Limits on short-range order in an alloy on the stacked honeycomb lattice

The infinite stacked honeycomb lattice consists of the integer points (x, y, z) with x − y not divisible by 3, with metric R² = x² + xy + y² + 2z². A fraction θ of the sites hold solute atoms (n = 1), and the rest host atoms (n = 0). Each symmetry class of pairs has a mean P = ⟨nᵢnⱼ⟩ and a Warren–Cowley parameter α = (P − θ²)/(θ − θ²).

class | R² | example | pairs per site
1 | 1 | (1,0,0) to (0,1,0) | 3/2
2 | 2 | (1,0,0) to (1,0,1) | 1
3 | 3 | (0,1,0) to (1,0,1), Δz = ±1 | 3

Bound α₃ from both sides, over all arrangements with (θ, α₁, α₂) = (1/4, 0.75, 0.25), (1/4, 0.2, −0.15) or (1/4, −0.05, 0.25).

An inequality that holds in every state of a small cluster can be averaged over all the cluster's symmetry images. That makes it a linear constraint on the moments (θ, P₁, P₂, P₃) in any configuration, periodic or not. Below, a, b, c, … are the values on a cluster's sites, in order, and brackets give the classes of their pairs. Coexisting domains of periodic structures attain any weighted mean of their moments.

For (1/4, 0.75, 0.25), P = (1 + 3α)/16.
Trivially P₁ ≥ 0, so α₁ ≥ −1/3. Let I be the pure host, with moments (0, 0, 0, 0). Let II be solute atoms only where x − y ≡ 2 mod 3 (2-site cell, space group P-6m2), with moments (1/2, 0, 1/2, 0). The mixture (1/2) I + (1/2) II attains it.
On the pair a (1,0,0), b (0,1,0) [in class 1], L₁ = ⟨a(1−b)⟩ = θ − P₁ ≥ 0.
P₁ = θ − L₁ ≤ 1/4, so α₁ ≤ 1. Let III be the pure solute, with moments (1, 1, 1, 1). The mixture (3/4) I + (1/4) III attains it.

Now fix α₁ = 0.75, so that P₁ = 13/64.
Trivially P₂ ≥ 0, so α₂ ≥ −1/3. Let IV be solute atoms only where 2x − 2y + 3z ≡ 1, 2 mod 6 (4-site cell, space group P6₃/mmc), with moments (1/2, 0, 0, 1/2). Let V be solute atoms only where z ≡ 0 mod 2 (4-site cell, space group P6/mmm), with moments (1/2, 1/2, 0, 0). The mixture (1/2) I + (3/32) IV + (13/32) V attains it.
On (1,0,0), (1,0,1) [in class 2], L₂ = ⟨b(1−a)⟩ = θ − P₂ ≥ 0.
P₂ = θ − L₂ ≤ 1/4, so α₂ ≤ 1. The mixture (45/64) I + (3/32) II + (13/64) III attains it.

Now fix α₂ = 0.25, so that P₁ = 13/64 and P₂ = 7/64.
On the right triangle a (1,0,0), b (0,1,0), c (1,0,1) [ab in class 1; ac in 2; bc in 3], the integer N = b+c−a has ⟨N⟩ = θ and ⟨N²⟩ = 3θ − 2P₁ − 2P₂ + 2P₃, so N(N−1) ≥ 0 gives L₃ = θ − P₁ − P₂ + P₃ ≥ 0.
P₃ = P₁ + P₂ + L₃ − θ ≥ 1/16, so α₃ ≥ 0. The mixture (9/16) I + (3/32) II + (9/32) V + (1/16) III attains it.
On the sites of L₃, (a−b+c)(a−b+c−1) ≥ 0 gives L₄ = θ − P₁ + P₂ − P₃ ≥ 0.
P₃ = θ − P₁ + P₂ − L₄ ≤ 5/32, so α₃ ≤ 1/2. The mixture (39/64) I + (3/32) IV + (3/16) V + (7/64) III attains it. These bounds on α₃ span 38% of a lone pair's range, −1/3 to 1.

For (1/4, 0.2, −0.15), P = (1 + 3α)/16, so P₁ = 1/10 and P₂ = 11/320.
Trivially P₃ ≥ 0, so α₃ ≥ −1/3. Let VI be solute atoms only where 2x − 2y + 3z ≡ 1 mod 6 (4-site cell, space group P-6m2), with moments (1/4, 0, 0, 0). The mixture (43/160) I + (37/80) VI + (11/160) II + (1/5) V attains it.
P₃ = θ − P₁ + P₂ − L₄ ≤ 59/320, so α₃ ≤ 13/20. The mixture (171/320) I + (3/10) IV + (21/160) V + (11/320) III attains it. These bounds on α₃ span 74% of a lone pair's range, −1/3 to 1.

For (1/4, −0.05, 0.25), P = (1 + 3α)/16, so P₁ = 17/320 and P₂ = 7/64.
Trivially P₃ ≥ 0, so α₃ ≥ −1/3. The mixture (13/40) I + (7/20) VI + (7/32) II + (17/160) V attains it.
On the sites of L₃, (a+b−c)(a+b−c−1) ≥ 0 gives L₅ = θ + P₁ − P₂ − P₃ ≥ 0.
P₃ = θ + P₁ − P₂ − L₅ ≤ 31/160, so α₃ ≤ 7/10. The mixture (177/320) I + (9/32) IV + (9/80) II + (17/320) III attains it. These bounds on α₃ span 78% of a lone pair's range, −1/3 to 1.

The searches whose results were kept took under 0.01 s, with candidate clusters and inequalities already listed.